One electron on the bare nuclei of CH₄FNS (SMILES NC(F)S)

The 8 nuclei of CH₄FNS are fixed by this idealized Z-matrix, in bohr and degrees:
N1
C2 N1 2.7
F3 C2 2.55 N1 106
S4 C2 3.4 N1 110 F3 −120
H5 N1 1.95 C2 105 F3 60
H6 N1 1.9 C2 106 F3 −50
H7 C2 2.05 N1 111 H5 180
H8 S4 2.55 C2 95 N1 −55
One nonrelativistic electron in ℝ³ has H = −½Δ − Σ Zᵢ/rᵢ in atomic units. We enclose the deepest levels of this ion, CH₄FNS⁴¹⁺.

Bounds are rounded outwards (lower ones down, upper ones up). Percentages come from the printed numbers.

Near a nucleus Z, the other 7 attract by Φ + U₁ + U₂ + …, where the multipole Uₗ has the angular mean square (Mₗrˡ)²/(2l+1), so M₁ is the field. Its 1s level should be near e = −Z²/2 − Φ. Distances are shown rounded, but all sums use them unrounded.
F3: Φ = 7/4.19 + 6/2.55 + 16/4.93 + 1/4.50 + 1/4.36 + 1/3.79 + 1/6.68 ≈ 8.136, so e ≈ −48.636. The fields, 0.92 from C2, 0.66 from S4, 0.40 from N1, 0.070 from H7 and 3 more, combine to M₁ = 1.91; M₂ = 0.477 and M₃ = 0.144.
S4: Φ = 7/5.01 + 6/3.4 + 9/4.93 + 1/5.18 + 1/6.65 + 1/4.49 + 1/2.55 ≈ 5.947, so e ≈ −133.947. The fields, 0.52 from C2, 0.37 from F3, 0.28 from N1, 0.15 from H8 and 3 more, combine to M₁ = 1.17; M₂ = 0.233 and M₃ = 0.064.

Cutting space into disjoint balls and their exterior, with Neumann conditions, lowers every level. For a nucleus alone in a ball of radius d, the slopes of hydrogen's regular s and p solutions at Zd give floors, in units of Z²: S (d = 1) has its first two levels above −0.501×256 and −0.126×256; F (d = 1.1) has its first two levels above −0.501×81 and −0.142×81; N (d = 0.7) has no level under −0.508×49; C (d = 0.7) has no level under −0.522×36; H (d = 0.5) has no level under −3.056. In S4's ball the others attract by at most Σ Z/(distance − 1) ≈ 7/4.01 + 6/2.4 + 9/3.93 + 1/4.18 + 1/5.65 + 1/3.49 + 1/1.55, which rounds up to 7.9. The exterior's potential is harmonic, so it is lowest on some ball's surface. For each ball, here are that attraction, the floors under its first two levels, and the floor under the potential on its surface.
ball | others | first | second | surface
N1 | 11.5 | −36.4 | – | −21.5
C2 | 16.0 | −34.8 | – | −24.6
F3 | 11.8 | −52.4 | −23.4 | −20.0
S4 | 7.9 | −136.2 | −40.2 | −23.9
H7 (the worst H) | 13.4 | −16.5 | – | −15.4
So at most 2 levels lie under ρ = −40.2, set by S4's second level, and the ground energy is at least −136.2, against −882 for the united atom. The balls tried give no ρ a full hartree above the 1s levels of C and N, so those aren't enclosed.

With that count, Temple's lower bound lies about σ²/(−40.2 − e) under the energy of a trial function with variance σ². A plain 1s has σ² ≈ M₁²/Z² + 9M₂²/2Z⁴ + 45M₃²/Z⁶. The factor 1 + Σ Uₗ(1/(lZ²) + r/((l+1)Z)), over l ≤ L, cancels those multipoles and gains about 9M₁²/4Z⁴ + 15M₂²/2Z⁶ + 525M₃²/8Z⁸.
F3: σ² ≈ 1.91²/81 + 0.477²/1458 + 0.144²/11810 ≈ 0.045, and with every remainder bounded it is at most 0.046, costing 0.046/8.44 = 0.0055. Polarizing gains 0.0013 + 3.2×10⁻⁶ + 3.2×10⁻⁸, and leaves σ² ≤ 0.00023, 1.5×10⁻⁵, 1.2×10⁻⁵ for L = 1, 2, 3.
S4: σ² ≈ 1.17²/256 + 0.233²/14564 + 0.064²/372827 ≈ 0.0054, and with every remainder bounded it is at most 0.0054, costing 0.0054/93.7 = 5.8×10⁻⁵. Polarizing gains 4.7×10⁻⁵ + 2.4×10⁻⁸ + 6.3×10⁻¹¹, and leaves σ² ≤ 4.1×10⁻⁶, 2.9×10⁻⁸, 1.7×10⁻⁸ for L = 1, 2, 3.

Lehmann's method treats the 2 functions together: if (H−λ)(H−ρ) is negative on the span of m of them, m levels lie between λ and ρ. Terms between sites are bounded by Cauchy–Schwarz. This and Ritz's upper bounds take 0.2 s of interval arithmetic. The table has each level's enclosure without polarization, its widths before rounding as L grows, and the best enclosure.
level | near | L=0 | widths at L=1, 2, 3 | best | width/Φ
1 | S4 | [−133.946651, −133.946592] | 4×10⁻⁸, 3×10⁻¹⁰, 2×10⁻¹⁰ | [−133.946640321, −133.946640320] | 2×10⁻⁸%
2 | F3 | [−48.6413, −48.6358] | 3×10⁻⁵, 2×10⁻⁶, 1×10⁻⁶ | [−48.637133, −48.637130] | 4×10⁻⁵%

To more digits F3's e is in [−48.6358738, −48.6358737], so level 2 lies between 0.00125 and 0.00126 below it. The balls' −136.2 was 1.7% too low.